Free energy of a spin-1/2 Heisenberg cluster on an open chain of 9

Quantum spins a, b, c, d, e, f, g, h, i of size 1/2 have H = ΣJ S·S′ = a·b + b·c + c·d + d·e + e·f + f·g + g·h + h·i. With ħ and Boltzmann's constant 1, bound F = −T ln Z at T = 1.

Bounds are rounded outwards (lower ones down, upper ones up), and the gaps between them come from the printed numbers.

There are 2⁹ = 512 states. With X = S(S + 1) = 3/4, the means mₙ of Hⁿ over them are m₁ = 0, m₂ = ΣJ²XX′/3 = (8×(3/4)²)/3 = 3/2 and, with no triangles, m₃ = −ΣJ³XX′/6 = −(8×(3/4)²)/6 = −3/4. Exact integer traces give the next ones as 189/32, −555/64, 9705/256, −11781/128.

Adding angular momenta, b·(a + c) ≥ −1, d·(c + e) ≥ −1, f·(e + g) ≥ −1 and h·(g + i) ≥ −1, so H ≥ −4. Parallel spins give the ceiling 2.

Z/512 is the mean over the spectrum of φ(x) = exp(−x), whose derivatives alternate in sign. A Gauss, Radau or Lobatto rule replaces the spectrum by a few weighted nodes with the same first K moments. It fixes none, one or both of those two ends as nodes, and the others are the roots of an orthogonal polynomial. By Hermite's remainder it overestimates Z if it has a node at −4, and otherwise underestimates it.
K = 2: Radau gives (3/35) φ(−4) + (32/35) φ(3/8) ≈ 4.680 + 0.628, so F ≥ −7.908.
   Radau gives (8/11) φ(−3/4) + (3/11) φ(2) ≈ 1.540 + 0.037, so F ≤ −6.693.
K = 3: Lobatto gives (7/190) φ(−4) + 0.7582 φ(−9/26) + (25/122) φ(2) ≈ 2.012 + 1.072 + 0.028, so F ≥ −7.374.
   Gauss, from the roots of 2x² + x − 3, gives (2/5) φ(−3/2) + (3/5) φ(1) ≈ 1.793 + 0.221, so F ≤ −6.938.
K = 4: Radau, from the roots of 80x² − 16x − 99, gives (7/415) φ(−4) + 0.50537 φ((2 − √499)/20) + 0.47776 φ((2 + √499)/20) ≈ 0.921 + 1.397 + 0.141, so F ≥ −7.139.
   Radau, from the roots of 16x² + 28x − 9, gives 0.22136 φ((−7 − √85)/8) + 0.64350 φ((−7 + √85)/8) + (5/37) φ(2) ≈ 1.681 + 0.488 + 0.018, so F ≤ −7.020.
K = 5: Lobatto, from the roots of 720x² + 688x − 603, gives (77/8165) φ(−4) + 0.3245 φ(−1.510) + 0.5566 φ(0.5546) + (400/3653) φ(2) ≈ 0.515 + 1.469 + 0.320 + 0.015, so F ≥ −7.080.
   Gauss, from the roots of 80x³ + 112x² − 259x − 108, gives 0.114936 φ(−2.48441) + 0.5487 φ(−0.3729) + 0.33635 φ(1.457) ≈ 1.3785 + 0.7967 + 0.0783, so F ≤ −7.050.
K = 6: Radau, from the roots of x³ + 0.4272x² − 3.043x − 0.1462, gives 0.0056570 φ(−4) + 0.19428 φ(−1.9496) + 0.5283 φ(−0.04776) + 0.27172 φ(1.570) ≈ 0.309 + 1.365 + 0.554 + 0.057, so F ≥ −7.065.
   Radau, from the roots of x³ + 2.815x² − 0.7614x − 2.146, gives 0.064548 φ(−2.8146) + 0.4185 φ(−0.8734) + 0.4319 φ(0.8730) + 0.08508 φ(2) ≈ 1.077 + 1.002 + 0.180 + 0.012, so F ≤ −7.058.

Twenty traces took 0.06 s. Gaps are relative to −T ln 512 − F, which is 0.823 at the last row's midpoint.
K | F ≥ | F ≤ | gap
6 | −7.0645 | −7.0586 | 0.72%
7 | −7.0618 | −7.0606 | 0.15%
8 | −7.06122 | −7.06102 | 0.024%
9 | −7.061120 | −7.061092 | 0.0034%
10 | −7.0611066 | −7.0611028 | 0.00046%
11 | −7.06110470 | −7.06110424 | 5.6×10⁻⁵%
For the lower bound at K = 6, the bond-by-bond floor −6 gives −7.0743, and the floor −3.74 from a certified diagonalization gives −7.0635.

Lieb's coherent-state bounds put Z/512 between those of classical spins of lengths S and S + 1. On this tree they are products of sinh(u)/u over bonds, where u is |J|/T times the two lengths. The shorter spins have u = 1/4 (×8) and the longer ones 9/4 (×8), so −12.12 ≤ F ≤ −6.32.

The susceptibility has χT = tr M²e^(−H/T)/Z, with M = ΣSᶻ. The same rules bound that trace, on the spectrum weighted by M², and it is divided by the opposite bound on Z. The mean of M² over all states is ΣX/3 = 9/4, that of M²H is (2/9)ΣJXX′ = 1, and higher powers of H give 53/16, 37/16, 1327/128, 1061/256. With K = 12:
T | F ≥ | F ≤ | χT ≥ | χT ≤
4 | −25.148 | −25.147 | 1.999 | 2.000
2 | −12.878 | −12.877 | 1.753 | 1.754
1 | −7.062 | −7.061 | 1.313 | 1.314
1/2 | −4.685 | −4.684 | 0.740 | 0.742
1/4 | −3.994 | −3.983 | 0.33 | 0.39